One hole at infinite repulsion on a square pyramid

Four electrons, at most one to a site, move with the hopping T for each spin, whose one-particle matrix is also called T. For this Hamiltonian H, enclose the lowest eigenvalue E₀, and compare it with the fully polarized states, for
  (a) T = −(c₁†c₂ + c₁†c₄ + 2c₁†c₅ + c₂†c₃ + 2c₂†c₅ + c₃†c₄ + 2c₃†c₅ + 2c₄†c₅ + h.c.)
  (b) T = −(c₁†c₂ + c₁†c₄ + 2c₁†c₅ + c₂†c₃ + c₂†c₅ + c₃†c₄ + 2c₃†c₅ + c₄†c₅ + h.c.)
  (c) T = (2c₁†c₂ + 3c₁†c₄ + 3c₁†c₅ + 2c₂†c₃ + c₂†c₅ + 3c₃†c₄ + 3c₃†c₅ + 2c₄†c₅ + h.c.)

Bounds are rounded outwards (lower ones down, upper ones up). Percentages come from the rounded numbers as printed.

(a) Split a state by the hole's site. Each hop maps one part unitarily onto another, so by Cauchy–Schwarz the energy is at least that of one particle whose amplitudes are the parts' norms, with every hopping negative (Nagaoka). For a positive vector, the least ratio of image to vector bounds that matrix from below. The negative hoppings map (16, 16, 16, 16, 25) to (−82, −82, −82, −82, −128), so E₀ ≥ −41/8 = −5.125.

Among polarized electrons the hole moves with −T. For the hole's amplitudes x in a polarized state, xᵀ(7/2 − T)x = (1/14)(7x₁ + 2x₂ + 2x₄ + 4x₅)² + (1/14)(2x₂ + 7x₃ + 2x₄ + 4x₅)² + (1/238)(12x₂ + 12x₄ + 17x₅)² + (1/2686)(79x₂ − 40x₄)² + (273/158)x₄², so no polarized state lies below −7/2.

Pair the electrons instead, in singlets (i,j) = (c†ᵢ↑c†ⱼ↓ + c†ⱼ↑c†ᵢ↓)/√2, and add up one pairing for each site of the hole:
hole | singlets | amplitude a
1 | (2,5)(3,4) | 1
2 | (1,5)(3,4) | 1
3 | (1,2)(4,5) | 1
4 | (1,2)(3,5) | 1
5 | (1,2)(3,4) | 2
A hop moves one end of a singlet, and each loop of 2k sites by which two pairings differ gives their overlap a factor (−½)ᵏ⁻¹. The hops have the overlaps 1 on 1–2, 1–5, 2–5, 3–4, 3–5, 4–5; −1/2 on 1–4, 2–3. So ⟨H⟩ = −2Σ |Tᵢⱼ|·overlap·aᵢaⱼ/Σ aᵢ² = −2(1 − 1/2 + 4 − 1/2 + 4 + 1 + 4 + 4)/8 = −17/4 = −4.25, and no ground state is fully polarized.

Hence −5.125 ≤ E₀ ≤ −4.25, a gap of 21% of the trial energy's depth below the spectrum's mean (at 0). Numerically (uncertified) E₀ ≈ −4.5311, so the lower bound has 68% of the slack.

(b) The negative hoppings map (19, 15, 19, 15, 25) to (−80, −63, −80, −63, −106), so E₀ ≥ −4.24.

For the hole's amplitudes x in a polarized state, xᵀ(3 − T)x = (1/3)(3x₁ + x₂ + x₄ + 2x₅)² + (1/3)(x₂ + 3x₃ + x₄ + 2x₅)² + (1/3)(−x₂ − x₄ + x₅)² + (1/2)(2x₂ − x₄)² + (3/2)x₄², so no polarized state lies below −3.

Pair the electrons instead:
hole | singlets | amplitude a
1 | (2,5)(3,4) | 2
2 | (1,5)(3,4) | 1
3 | (1,2)(4,5) | 2
4 | (1,2)(3,5) | 1
5 | (1,2)(3,4) | 3
The hops have the overlaps 1 on 1–2, 1–5, 2–5, 3–4, 3–5, 4–5; −1/2 on 1–4, 2–3. So ⟨H⟩ = −2(2 − 1 + 12 − 1 + 3 + 2 + 12 + 3)/19 = −64/19 ≤ −3.3684, and no ground state is fully polarized.

Hence −4.24 ≤ E₀ ≤ −3.3684, a gap of 26% of the trial energy's depth below the spectrum's mean (at 0). Numerically E₀ ≈ −3.6334, so the lower bound has 70% of the slack.

(c) The negative hoppings map (18, 12, 18, 19, 20) to (−141, −92, −141, −148, −158), so E₀ ≥ −79/10 = −7.9.

Here −T already has only negative hoppings, so a polarized state is a ground state. The amplitudes (8, 5, 8, 8, 9) go to (−61, −41, −61, −66, −69), and ⟨H⟩ = −2330/298 = −1165/149 ≤ −7.8187.

Hence −7.9 ≤ E₀ ≤ −7.8187, a gap of 1.0% of the trial energy's depth below the spectrum's mean (at 0). Numerically E₀ ≈ −7.8253, so the lower bound has 92% of the slack.